16 particles with the Coulomb repulsion 1/r in a periodic 2D cell

16 identical classical particles lie in a periodic cell of area 16, which is a 1 : 2 rectangle. They and their images interact by v(r) = 1/r, in a uniform neutralizing background. Enclose e₀, the least value of the energy per particle e.

Bounds, including those on the frustration, are rounded outwards (lower ones down, upper ones up). Gaps come from the printed bounds.

The edges are 2.828, 5.657, and the wave exp(2πik·x) with indices (n₁ n₂) has k² = q/32, where q = 4n₁² + n₂². Take Ewald's split v = s + w with s = erfc(√π r)/r, and let a hat denote the Fourier transform. Then e = b + ½ Σ s(r) + ½ Σ m ŵ(k). The first sum is over a particle's partners and images, averaged over particles, and the second over k ≠ 0, with m = |Σ exp(2πik·x)|²/256. The constant is b = [−ŝ(0) − w(0)]/2 = −2. Both sums are nonnegative, and a particle's own images give 4.75×10⁻¹³, so e₀ ≥ −2.0000.

A Bravais lattice fits if its reciprocal basis has integer indices with determinant ±16. The best found are:
basis | q | first three r (partners) | ½ Σ s | ½ Σ m ŵ | e, at most
(2 −4) (1 6) | 32, 40 | 1 (2), 1.118 (4), 1.803 (4) | 0.0213 | 0.0213 | −1.9574
(2 4) (2 −4) | 32, 32 | 1 (4), 1.414 (4), 2 (4) | 0.02493 | 0.02493 | −1.9501
(1 5) (3 −1) | 29, 37 | 0.952 (2), 1.075 (2), 1.275 (2) | 0.0256 | 0.0256 | −1.9488
(2 3) (2 −5) | 25, 41 | 0.884 (2), 1.132 (2), 1.414 (2) | 0.03471 | 0.03471 | −1.9305
None of 304 numerical descents beats the first.

Following Delsarte and Yudin, move a function g(x) = Σ g_k cos(2πk·x)/16 from the first sum to the second. Both stay nonnegative if g lies below s summed over images and g_k ≥ −ŵ(k), and the bound rises by [g₀ − g(0)]/2. Linear programs find g, and Taylor bounds on boxes prove the inequality. Gaps are relative to the 0.0426 between b and the upper bound. Unused waves have g_k = 0, so their ½ Σ m ŵ is dropped, which is listed for the best trial on the same scale. The relaxed (dual) optimum can give an unused wave an impossible m ≤ −0.002, and the first with k² < 5.5 is named.
q up to | waves | lower bound | gap | dropped | violated | seconds
9 | 16 | −1.9929 | 83% | 50% | m(1 3) = −0.64 | 0.1
20 | 36 | −1.9820 | 58% | 50% | m(0 5) = −0.32 | 0.3
32 | 50 | −1.9767 | 45% | 21% | m(3 2) = −0.055 | 0.3
68 | 112 | −1.9597 | 5.4% | under 0.1% | m(3 6) = −0.10 | 0.2
104 | 170 | −1.9592 | 4.2% | under 0.1% | m(3 9) = −0.052 | 0.96
160 | 256 | −1.9592 | 4.2% | under 0.1% | m(5 8) = −0.080 | 1.6
So −1.9592 ≤ e₀ ≤ −1.9574.

Some waves of the best certificate, with m averaged over those related by symmetry (uncertified; 0 means zero within the solvers' tolerance):
indices | number | q | k | ŵ | ŵ + g_k | m, relaxed | m, trial
(0 1) | 2 | 1 | 0.177 | 3.72 | 3.73 | 0 | 0
(0 2) | 2 | 4 | 0.354 | 1.06 | 1.05 | 0 | 0
(1 0) | 2 | 4 | 0.354 | 1.06 | 1.05 | 0 | 0
(1 4) | 4 | 20 | 0.791 | 0.0601 | 0.0303 | 0 | 0
(2 2) | 4 | 20 | 0.791 | 0.0601 | 0.0313 | 0 | 0
(0 5) | 2 | 25 | 0.884 | 0.0302 | 0.00866 | 0 | 0
(2 3) | 4 | 25 | 0.884 | 0.0302 | 0.00789 | 0 | 0
(1 5) | 4 | 29 | 0.952 | 0.0179 | 0 | 0.011 | 0
(2 4) | 4 | 32 | 1.000 | 0.0122 | 0 | 0.34 | 0.50
(0 6) | 2 | 36 | 1.061 | 0.00740 | 0 | 0.17 | 0
(3 0) | 2 | 36 | 1.061 | 0.00740 | 0 | 0.048 | 0
(3 1) | 4 | 37 | 1.075 | 0.00654 | 0 | 0.18 | 0
(1 6) | 4 | 40 | 1.118 | 0.00454 | 0 | 0.41 | 0.50
(3 2) | 4 | 40 | 1.118 | 0.00454 | 0 | 0.31 | 0.50
(2 5) | 4 | 41 | 1.132 | 0.00402 | 0 | 0.16 | 0
(3 3) | 4 | 45 | 1.186 | 0.00249 | 0.00041 | 0 | 0
(0 7) | 2 | 49 | 1.237 | 0.00155 | 0.0028 | 0 | 0
(2 6) | 4 | 52 | 1.275 | 0.00110 | 0.0019 | 0 | 0
(3 4) | 4 | 52 | 1.275 | 0.00110 | 0.00092 | 0 | 0
(1 7) | 4 | 53 | 1.287 | 0.000976 | 0.0031 | 0 | 0
Over all waves, and from unrounded values, the trial's ½ Σ (ŵ + g_k) m is under 1% of the gap, and its pairs' s − g is the rest.

The infinite triangular crystal has e = −1.96052. This cell provably frustrates it, by between 0.0013 and 0.0032 per particle.